A moment bootstrap for the extended Hubbard model of polydendralene

An infinite chain of C2H2 units is modelled by one π orbital on each of the sites A, B (carbon). Each cell's bonds, with the far end's cell offset in brackets, are of two types:
  α: A–B, with t = 2.6
  β: A–A(1), with t = 2.2
Coordination numbers are 3 for A, and 1 for B.

  H = Σ_bonds [−t T_ij + V q_i q_j] + Σ_sites (U/2) q_i²,

with T_ij = Σ_σ (c†_iσ c_jσ + h.c.) and q_i = n_i − 1. Here V = 4 and U = 10. Energies are in eV. There is n = 1 electron per site, and e is the ground-state energy per site. Which families of operators raise the lower bound on e most?

Bounds on e are rounded outwards (lower ones down, upper ones up). Gaps and percentages come from the rounded bounds.

For any operators O_a, the matrix ⟨O_a† O_b⟩ is positive semidefinite. The expectation values (moments) of a ground state averaged over the symmetries of H, particle–hole included, obey this. So the least energy of all symmetric moments that do, and that have the given density, is a lower bound, which a sum of squares certifies. Sites are named by position, so B1 is site B of cell 1. The equations of motion
  [c↑(A1), H] = −2.2 [c↑(A0) + c↑(A2)] + 10(n↓(A1) − ½) c↑(A1) − 2.6 c↑(B1) + 4 [q(A0) + q(B1) + q(A2)] c↑(A1),
  [c↑(B0), H] = −2.6 c↑(A0) + 10(n↓(B0) − ½) c↑(B0) + 4 q(A0) c↑(B0)
suggest which O to try.

Positive density matrices on single bonds, kept throughout, give e ≥ −4.3260. At that optimum the amplitudes g = ⟨c†_i↑ c_j↑⟩ around site A have Σg² = 3 × 0.4973² ≈ 0.742, above Pauli's limit ⟨n↑⟩(1 − ⟨n↑⟩) = 0.500 × 0.500 ≈ 0.250. Operators are taken from windows: those of radius 0 to 7, counted in bonds, around the site B0 hold 1, 2, 4, 8, 12, 16, 20 and 24 sites. Taking as O every c_i and c†_i in the largest window gives −2.7900. That optimum has Σg² = 0.401² + 2 × 0.206² ≈ 0.246. The site is empty, spin up, spin down or doubly occupied with probabilities 0.101, 0.399, 0.399 and 0.101, for which Cauchy–Schwarz allows 0.399(√0.101 + √0.101)² ≈ 0.161, so no state has these moments. Adding b_iσ = (2n_i,−σ − 1)c_iσ gives −2.5711. With windows of radius 0, 1, 2, 3, 5 and 7 this bound is −4.3260, −4.3260, −2.6348, −2.5765, −2.5711 and −2.5711.

Upper bounds come from trial states. Uncorrelated sites, filled at random so as to minimize just the on-site terms, have energy 0. A Hartree–Fock state in a doubled cell (local spins up to 0.34, hardly any net spin) gives e ≤ −1.5248. Matrix-product states of bond dimension 16 and 40 give e ≤ −1.8200 and −1.8217. A gap is the distance from a lower bound to −1.8217, relative to the energy 1.8217 gained over the uncorrelated sites.

Each round now tries every remaining family and keeps the best. One-site operators fill the window of radius 6, and the others that of radius 5, which has 15 bonds. Here a pair i, j is a bond; a triple i, j, k is any three connected sites; l is two bonds from i; ñ_i = n_i − 1; S is the spin. Adjoints and all spin components are included. The 4-site ρ is the density matrix of the sites A0 B0 A1 B1. A ground state also has ⟨[H, O]⟩ = 0, which is tried for number-conserving O of low degree whose equation needs no new moments. Trials above a size limit were skipped. Each entry is the rise of the rounded lower bound, in percent of the distance 0.7494 from −2.5711 to the upper bound, and 0 stands for anything under 0.05.
family | new moments at first | round 1 | round 2 | round 3 | round 4
{n_i, n_i², S_i, c†_i c_j} | 187 | 80.0 | kept | kept | kept
{c_i c_i, c_i c_j} | 66 | 0 | 1.5 | 0.2 | 0.3
ñ_i c_j | 104 | 74.1 | 1.9 | 5.1 | kept
S_i c_j | 134 | 26.0 | 3.3 | 4.7 | not tried
c†_i c_j c_j | 103 | 6.1 | 0 | 1.6 | not tried
S_i S_j | 58 | 0 | 1.9 | 0 | 0.5
ñ_i ñ_j | 22 | 0 | 0 | 0 | 0
c†_i c_j c_k | 862 | 8.7 | 6.7 | kept | kept
c_i c_l | 80 | 0 | 0 | 0 | 0
4-site ρ | 264 | 50.2 | 4.2 | 3.4 | not tried
⟨[H, O]⟩ = 0 | 0 | no equations | no equations | no equations | 0.5
Once c†_i c_j c_k is in, the gain from ñ_i c_j grows from 1.9% to 5.1%. Once {n_i, n_i², S_i, c†_i c_j} is in, the gain from S_i S_j grows from 0% to 1.9%. Most of what ñ_i c_j offered in round 1 is also supplied by {n_i, n_i², S_i, c†_i c_j}. Most of what 4-site ρ offered in round 1 is also supplied by {n_i, n_i², S_i, c†_i c_j}.

In the ladder each row adds to those above it. The last columns are some uncertified means at one optimum. Sums and limits use their unrounded values.
added | moments | largest matrix | seconds for this solve alone | lower bound | gap | q_i² on A | q_i² on B | T_ij on α | T_ij on β | q_i q_j on β | Σg² | its Cauchy–Schwarz limit
bonds only | 14 | 4 | <0.1 | −4.3260 | 137% | 0.448 | 0.448 | 1.989 | 1.989 | −0.448 | 0.742 | 0.247
c_i | 29 | 24 | <0.1 | −2.7900 | 53% | 0.202 | 0.202 | 1.606 | 0.822 | −0.202 | 0.246 | 0.161
b_i | 67 | 48 | 0.1 | −2.5711 | 41% | 0.419 | 0.368 | 1.690 | 0.698 | −0.419 | 0.239 | 0.243
{n_i, n_i², S_i, c†_i c_j} | 254 | 71 | 0.5 | −1.9717 | 8.2% | 0.332 | 0.244 | 1.469 | 0.770 | −0.116 | 0.209 | 0.222
c†_i c_j c_k | 1079 | 174 | 10 | −1.9212 | 5.5% | 0.348 | 0.244 | 1.465 | 0.701 | −0.137 | 0.196 | 0.227
ñ_i c_j | 1389 | 204 | 16 | −1.8831 | 3.4% | 0.337 | 0.236 | 1.482 | 0.652 | −0.117 | 0.190 | 0.223
S_i S_j | 1524 | 204 | 18 | −1.8796 | 3.2% | 0.335 | 0.239 | 1.491 | 0.644 | −0.113 | 0.191 | 0.223
A spin with three neighbours has Σ_j S_i·S_j ≥ −1.25. In the row 'b_i', site A holds a spin with probability 0.582, which allows −0.728, yet the sum is −0.814. The later rows respect this to 0.01 at that site.

From the bound −1.8796 after round 4, leaving out c†_i c_j c_k costs 0.0717; c_i costs 0.0569; ñ_i c_j costs 0.0415; b_i costs 0.0405; {n_i, n_i², S_i, c†_i c_j} costs 0.0189; S_i S_j costs 0.0035.

The gap 0.0579 of the best bound splits among the terms of H by the difference of their uncertified means:
term | coefficient per site | mean in the bound | in the best trial state | part of the gap
q_i² on A | 2.5 | 0.33473 | 0.32590 | −0.0221
q_i² on B | 2.5 | 0.23920 | 0.26182 | 0.0566
T_ij on α bonds | −1.3 | 1.49098 | 1.59587 | −0.1364
q_i q_j on α bonds | 2 | −0.22082 | −0.23368 | −0.0257
T_ij on β bonds | −1.1 | 0.64400 | 0.54330 | 0.1108
q_i q_j on β bonds | 2 | −0.11302 | −0.07571 | 0.0746
These approximate parts add up to 0.0578.

Result: −1.8796 ≤ e ≤ −1.8217 eV, a gap of 3.2%. The best mean-field energy found, −1.5248, is too high by 0.2969 to 0.3548.